Closed-walk bounds for the Kitaev model on a bond-depleted kagome lattice, K = (2, 3)

Spins 1/2, with their three Pauli matrices Γ, sit on an infinite kagome lattice with 1/3 of its bonds removed. Its 2D cell has nine sites (A1 to A6, B1 to B3), and A5(−1,1) is A5 shifted by (−1,1) cells. Each cell's twelve bonds form two symmetry classes:
class 1, K₁ = 2: A1–B1, A2–B2, A3–B1, A4–B3, A5–B3, A6–B2 (making three-site paths)
class 2, K₂ = 3: A1–A2, A1–A5(−1,1), A2–A4(0,1), A3–A4, A3–A6(−1,0), A5–A6 (making hexagons)
A site uses a different Γ for each of its bonds in H = Σ K ΓᵢΓⱼ. Bound the ground-state energy per site, e, without assuming a flux sector.

Bounds are rounded outwards (lower ones down, upper ones up), and any percentage after “over” down. Gaps come from the printed bounds.

Kitaev's mapping turns H into free Majorana fermions with conserved bond signs uᵢⱼ = −uⱼᵢ = ±1. For the best signs, e = −⟨|ε|⟩/2, averaged over the eigenvalues ε of Mᵢⱼ = iKuᵢⱼ. Row sums show |ε| ≤ 8. The moments μₙ = ⟨εⁿ⟩ count closed walks, and odd loops cancel against their reverses. Let w₁ be the mean product of iu around these loops, from −1 (π flux) to 1:
w₁: A1–A2–A4(0,1)–A3(0,1)–A6(−1,1)–A5(−1,1), one hexagon a cell
With ΣK² = 22 at A1 and 8 at B1,
  μ₂ = 52/3
  μ₄ = 1676/3
  μ₆ = 62152/3 + 972w₁
  μ₈ = 2447372/3 + 101088w₁
  μ₁₀ = 99739672/3 + 7042140w₁

Cauchy–Schwarz gives e ≥ −√μ₂/2 ≥ −2.0817. An even polynomial that touches t = |ε| from above at 5/2 and 13/2 uses more:
  1643525 + 386364t² − 7248t⁴ + 64t⁶ − 1516320t = (2t − 5)²(2t − 13)²(389 + 72t + 4t²) ≥ 0.
Averaging gives 1516320⟨|ε|⟩ ≤ 16851583/3 + 62208w₁, which is at most 17038207/3, at w₁ = 1. So e ≥ −17038207/9097920 > −1.8728.

For a trial sector, take u = 1 along each bond as listed, but −1 on A4–B3 and A6–B2, repeated by (1,0) and (1,−2). Then w₁ = 1, and this sector has μ₄ = 1676/3 and μ₆ = 65068/3. Hölder's inequality gives e ≤ −√(μ₂³/μ₄)/2 ≤ −1.5265, and polynomials under |ε| of degree 8, 12, 16, 20 and 60 give −1.6928, −1.7187, −1.7423, −1.7629 and −1.7821. An uncertified band sum is −1.7832.

Any even polynomial above |ε| on [0, 8] bounds e from below once every loop is given its worst flux. A linear program picks one of each degree, and Sturm's theorem checks it. The last two columns describe the uncertified optimum, and like the gap they use the loop relations.
degree | loop types | e ≥ | with loop relations | relative gap to −1.7821 | touches at t | w₁
2 | 0 | −2.0817 | −2.0817 | 17% | 4.2 | –
4 | 0 | −1.9596 | −1.9596 | 10% | 3.4, 8.0 | –
6 | 1 | −1.8722 | −1.8722 | 5.1% | 2.5, 6.4 | 1
8 | 1 | −1.8547 | −1.8547 | 4.1% | 2.2, 6.0, 8.0 | 1
10 | 1 | −1.8097 | −1.8097 | 1.5% | 1.4, 4.3, 6.7 | 0.83
12 | 1 | −1.8032 | −1.8032 | 1.2% | 1.2, 4.2, 6.7, 8.0 | 0.90
14 | 2 | −1.7968 | −1.7968 | 0.82% | 1.1, 3.9, 5.9, 6.8 | 1
16 | 4 | −1.7962 | −1.7949 | 0.72% | 1.0, 3.9, 5.4, 6.8, 8.0 | 1
18 | 6 | −1.7942 | −1.7912 | 0.51% | 0.9, 3.3, 4.4, 6.5, 6.9 | 1
20 | 10 | −1.7933 | −1.7906 | 0.48% | 0.9, 3.2, 4.3, 6.4, 6.9, 8.0 | 1
The 81 loop relations at degree 20 are the linear inequalities that follow when two loops' signs fix that of a third.

The best lower bound is the table's entry for degree 20 with loop relations, from a separate polynomial that isn't printed. So −1.7906 ≤ e ≤ −1.7821. At degree 20 with the loop relations, w₁ ≤ −0.01 would force e ≥ −1.7820, so over 49% of those hexagons have zero flux. The 0.0085 between the bounds is too wide for this energy argument to fix the sign of w₁ with 0.0002 to spare.